Contact forces on a line: energy bounds for ABCD with masses 6 : 2 : 1 : 3

Particles on a continuous line, at zero total momentum, have H = Σpᵢ²/2mᵢ − Σgᵢⱼ δ(xᵢ − xⱼ), with ħ = 1, masses m_A = 6, m_B = 2, m_C = 1 and m_D = 3, and couplings g_AB = 4, g_AC = 3, g_AD = 2, g_BC = 2, g_BD = 1 and g_CD = 2. Bound the bottom E of the spectrum of ABCD, and test its stability.

Bounds given as decimals are rounded outwards (lower ones down, upper ones up), and decimal values of ε down. Percentages come from the printed numbers.

Pairs. If the kinetic energy is shared out as Σaᵢⱼpᵢⱼ², with pᵢⱼ conjugate to xᵢ − xⱼ, each attractive pair contributes at least −g²/4a. With μ the reduced mass, the naive a = 1/(6μ) drops the pairs' overall motion, and Hall and Post's a = (mᵢ + mⱼ)/(2μΣm) does not. Their optimized version also mixes spectators' momenta into each pᵢⱼ (particles are numbered alphabetically). Percentages are gaps to the best upper bound, relative to its size.
The attractive pairs AB, AC, AD, BC, BD and CD get a = (1/9, 7/36, 1/12, 1/4, 5/36, 2/9) and E ≥ −36 − 81/7 − 12 − 4 − 9/5 − 9/2 = −4891/70 (108%), or a = (2/9, 49/144, 3/16, 3/16, 25/144, 2/9) and E ≥ −18 − 324/49 − 16/3 − 16/3 − 36/25 − 9/2 ≥ −41.22 (23%). With p₁₂ = (p₁ − p₂)/2 + (15/68)p₃ + (1/4)p₄, p₁₃ = (p₁ − p₃)/2 + (55/148)p₂ + (12/37)p₄, p₁₄ = (p₁ − p₄)/2 + (27/88)p₂ + (9/44)p₃, p₂₃ = (p₂ − p₃)/2 + (20/89)p₁ + (31/178)p₄, p₂₄ = (p₂ − p₄)/2 + (5/61)p₁ + (3/122)p₃ and p₃₄ = (p₃ − p₄)/2 − (15/92)p₁ − (7/46)p₂, the shares can be a = (0.28763, 0.31953, 0.16265, 0.23440, 0.094851, 0.23591), rounded down, and E ≥ −38.24 (14%).

Orderings. Cut space into the orderings of the particles, and split each contact's g into shares y and y′ for the two orderings that meet there. In one ordering, give the particles numbers u that step up by y from left to right. Completing the squares |∂ᵢΨ + 2mᵢuᵢΨ|², with Σmu shifted to 0, absorbs those shares and leaves the energy ε = −2[Σmu² − (Σmu)²/Σm], so E ≥ min ε. One choice is y = g/2. Another is Barta's, 2mᵢuᵢ = −∂ᵢ ln ψ for ψ = exp(−Σκᵢⱼ|xᵢ − xⱼ|) with κ = μg, and then ε is ψ's local energy. Mirror images are counted together.
Here κ = 6 (AB), 18/7 (AC), 4 (AD), 4/3 (BC), 6/5 (BD) and 3/2 (CD).
ordering | ε for y = g/2 | 2mu from ψ | its ε
ABCD | −419/6 | −88/7, 52/15, 101/42, 67/10 | −1115/42
ABDC | −81/2 | −88/7, 52/15, 37/10, 227/42 | −33.07
ACBD | −1043/24 | −88/7, −11/42, 92/15, 67/10 | −30.10
ACDB | −81/2 | −88/7, −11/42, 43/10, 128/15 | −34.50
ADBC | −371/24 | −88/7, 13/10, 88/15, 227/42 | −36.67
ADCB | −179/6 | −88/7, 13/10, 115/42, 128/15 | −1487/42
BACD | −323/6 | −128/15, −4/7, 101/42, 67/10 | −28.61
BADC | −179/6 | −128/15, −4/7, 37/10, 227/42 | −1475/42
BCAD | −803/24 | −128/15, −115/42, 32/7, 67/10 | −31.18
BDAC | −129/8 | −128/15, −43/10, 52/7, 227/42 | −40.50
CABD | −124/3 | −227/42, −52/7, 92/15, 67/10 | −36.10
CBAD | −112/3 | −227/42, −88/15, 32/7, 67/10 | −973/30
Halving is limited by ABCD, where u = (0, 2, 3, 4) and E ≥ −2[65 − 19²/12] = −419/6 (108%). Barta's choice is limited by BDAC, and gives E ≥ −40.50 (21%).

Best shares. Maximizing min ε, with y + y′ ≥ g at each contact, is a convex problem, whose solution is rounded here. The last column compares its multipliers with the orderings' probabilities in the best one-term trial state, each rounded so that they add up to 1.
ordering | y | ε | probability
ABCD | 1.92, 0.53, 0.116 | −33.65 | 0.054 / 0.062
ABDC | 1.972, −0.182, 1.884 | −33.67 | 0.087 / 0.085
ACBD | 1.14, 1.47, −0.216 | −33.68 | 0.044 / 0.045
ACDB | 1.085, 0.778, 1.216 | −33.66 | 0.041 / 0.039
ADBC | 1.202, 1.182, 1.238 | −33.66 | 0.076 / 0.074
ADCB | 1.131, 1.222, 0.762 | −33.66 | 0.047 / 0.045
BACD | 2.08, 1.337, 0.148 | −33.67 | 0.085 / 0.094
BADC | 2.028, 0.771, 1.852 | −33.65 | 0.134 / 0.130
BCAD | 0.913, 1.663, 0.869 | −33.66 | 0.077 / 0.082
BDAC | 1.265, 1.229, 1.915 | −33.67 | 0.107 / 0.096
CABD | 1.86, 2.066, −0.265 | −33.64 | 0.118 / 0.114
CBAD | 1.087, 1.934, 0.798 | −33.67 | 0.130 / 0.134
So E ≥ −33.68, and with six decimals in y, E ≥ −33.657 (0.21%, 0.09 s).

Upper bounds. The state exp(−Σ c × gap between neighbours) is continuous if each rate c depends only on the two groups that the gap separates, and an ordering then has weight Π1/c, as does its mirror image.
Barta's ψ has c = 88/7 (A|BCD), 128/15 (B|ACD), 227/42 (C|ABD), 67/10 (D|ABC), 956/105 (AB|CD), 77/6 (AC|BD) and 789/70 (AD|BC), and the weighted mean of its unrounded ε gives E ≤ −33.45. Rates (13, 8.5, 5.2, 7.2, 9.6, 13, 11) give −33.524, and a sum of six such terms gives −33.587 (4.4 s).

Result. The same method bounds the fragments, whose energies are the break-up thresholds. For the whole cluster, −33.657 ≤ E ≤ −33.587. The thresholds obey E(ABC) ≥ −20.673, E(ABD) ≥ −19.237, E(CD) + E(AB) ≥ −13.500 and E(ACD) ≥ −12.301, and the rest are no lower than the last, so ABCD is stable by at least 12.